Closed-form bounds for a C₂₂H₁₆ hydrocarbon with four hexagons in the Hubbard model

The molecule is C₂₂H₁₆, with the SMILES C=Cc1cccc(-c2cccc3ccc4ccccc4c23)c1. Its 22 carbons, numbered in that order, have one π orbital each, and the 25 bonds are 1–2–…–21, 3–22, 7–22, 8–21, 12–21 and 15–20. The Hamiltonian is H = −t Σ hᵢⱼ + U Σ nᵢ↑nᵢ↓, where hᵢⱼ = Σσ (c†ᵢσ cⱼσ + h.c.) hops along a bond. Here t = 1 and U = 4, so energies are in units of t.

We bracket E₀, the lowest energy of this finite lattice model with 22 π electrons, from the bond graph and its spectrum. Working figures are rounded, while bounds come from interval arithmetic.

Bounds are rounded outwards (lower ones down, upper ones up), and working figures to the nearest. Gaps and percentages come from the printed bounds, and a percentage after “at least” is rounded down.

The graph is bipartite, with the 11 atoms 1, 3, 5, 7, 9, 11, 13, 15, 17, 19 and 21 on one sublattice and 11 on the other, so by Lieb's theorem the ground state has spin 0. Its adjacency matrix A has no zero eigenvalues, and the eigenvalues are ±x, where y = x² solves y¹¹ − 25y¹⁰ + 265y⁹ − … − 100 = 0. So x = 2.4977, 2.2085, 1.9547, 1.6366, 1.4142, 1.3019, 1.2061, 1, 0.7105, 0.6565 and 0.5471. Dropping the repulsion gives E₀ ≥ −2Σx ≥ −30.268.

At half filling the repulsion equals 2Σ(nᵢ − 1)². Give each atom all of its repulsion and half of each hop. Its d neighbours act as one orbital with hopping √d/2, so that star's lowest energy is 1 − √(1 + d). With one of degree 1, 14 of degree 2 and seven of degree 3, E₀ ≥ −0.4143 − 14×0.7321 − 7×1.0000 = −17.6637.

Langer and Mattis's bound splits H − 22 by spin, into two copies of Tσ + Σsᵢ(nᵢσ − ½), where Tσ is one spin's hopping and sᵢ = 2nᵢ,−σ − 1 = ±1 is conserved. With s the diagonal matrix of those signs, each is at least −½tr√(A² + 1 − (As + sA)). Changing sign on one sublattice reverses only the last term, so by concavity it can be dropped:
E₀ ≥ 22 − tr√(A² + 1) ≈ 22 − 2(2.6904 + 2.4243 + 2.1956 + 1.9179 + 1.7320 + 1.6416 + 1.5667 + 1.4142 + 1.2267 + 1.1962 + 1.1399) = −16.2910, and the certified bound is E₀ ≥ −16.292.

For upper bounds, let the two spins fill the negative levels of −A with opposite staggered potentials ±Δ. At Δ = 1.5, with ω = √(x² + Δ²), each eigenvalue ±x contributes −x²/ω to the hopping energy and Δ/ω to the total staggered moment.

x | eigenvalues | ω | x²/ω | Δ/ω
2.4977 | 2 | 2.9135 | 2.1412 | 0.5148
2.2085 | 2 | 2.6697 | 1.8270 | 0.5619
1.9547 | 2 | 2.4639 | 1.5507 | 0.6088
1.6366 | 2 | 2.2200 | 1.2065 | 0.6757
1.4142 | 2 | 2.0615 | 0.9701 | 0.7276
1.3019 | 2 | 1.9862 | 0.8534 | 0.7552
1.2061 | 2 | 1.9248 | 0.7558 | 0.7793
1.0000 | 2 | 1.8028 | 0.5547 | 0.8320
0.7105 | 2 | 1.6598 | 0.3041 | 0.9037
0.6565 | 2 | 1.6374 | 0.2632 | 0.9161
0.5471 | 2 | 1.5967 | 0.1875 | 0.9394

The hopping energy is −21.2284, and the moment per atom is m = 0.74677. Each atom's double occupancy is (1 − mᵢ²)/4, and uneven moments only lower the total, so this spin-density wave's repulsion is at most 22(1 − m²) ≈ 9.7314, and E₀ ≤ −11.497. A self-consistent unrestricted determinant reaches −11.541, with |n↑ − n↓| = 0.87 (1), 0.77 (2, 4, 6, 9, 11, 13, 14, 16, 22), 0.76 (5, 10, 17, 18, 19), 0.68 (7, 8, 21) and 0.67 (3, 12, 15, 20) on the atoms in brackets.

A product of singlets puts the six-electron ground state on the hexagons {3, 4, 5, 6, 7, 22}, {8, 9, 10, 11, 12, 21} and {15, 16, 17, 18, 19, 20} (at most −3.6687 each) and the two-electron one on 1–2 and 13–14 (2 − √8 = −0.8284 each). The other five bonds average to zero, so E₀ ≤ −12.662.

With the product of singlets, −16.292 ≤ E₀ ≤ −12.662, a gap of 29% of that state's binding energy from separate atoms. A matrix-product state of bond dimension 200 reaches −14.209, so at least 42% of that gap is on the upper side. The ground state is also a trial state at any other U′, with energy E₀ + (U′ − 4)D, where D = Σ⟨nᵢ↑nᵢ↓⟩. Langer and Mattis's bound is −23.364 at U′ = 1.5 and −10.069 at U′ = 8.5, so (−10.069 + 14.209)/4.5 ≤ D ≤ (−14.209 + 23.364)/2.5. The mean double occupancy D/22 therefore lies between 0.041 and 0.167.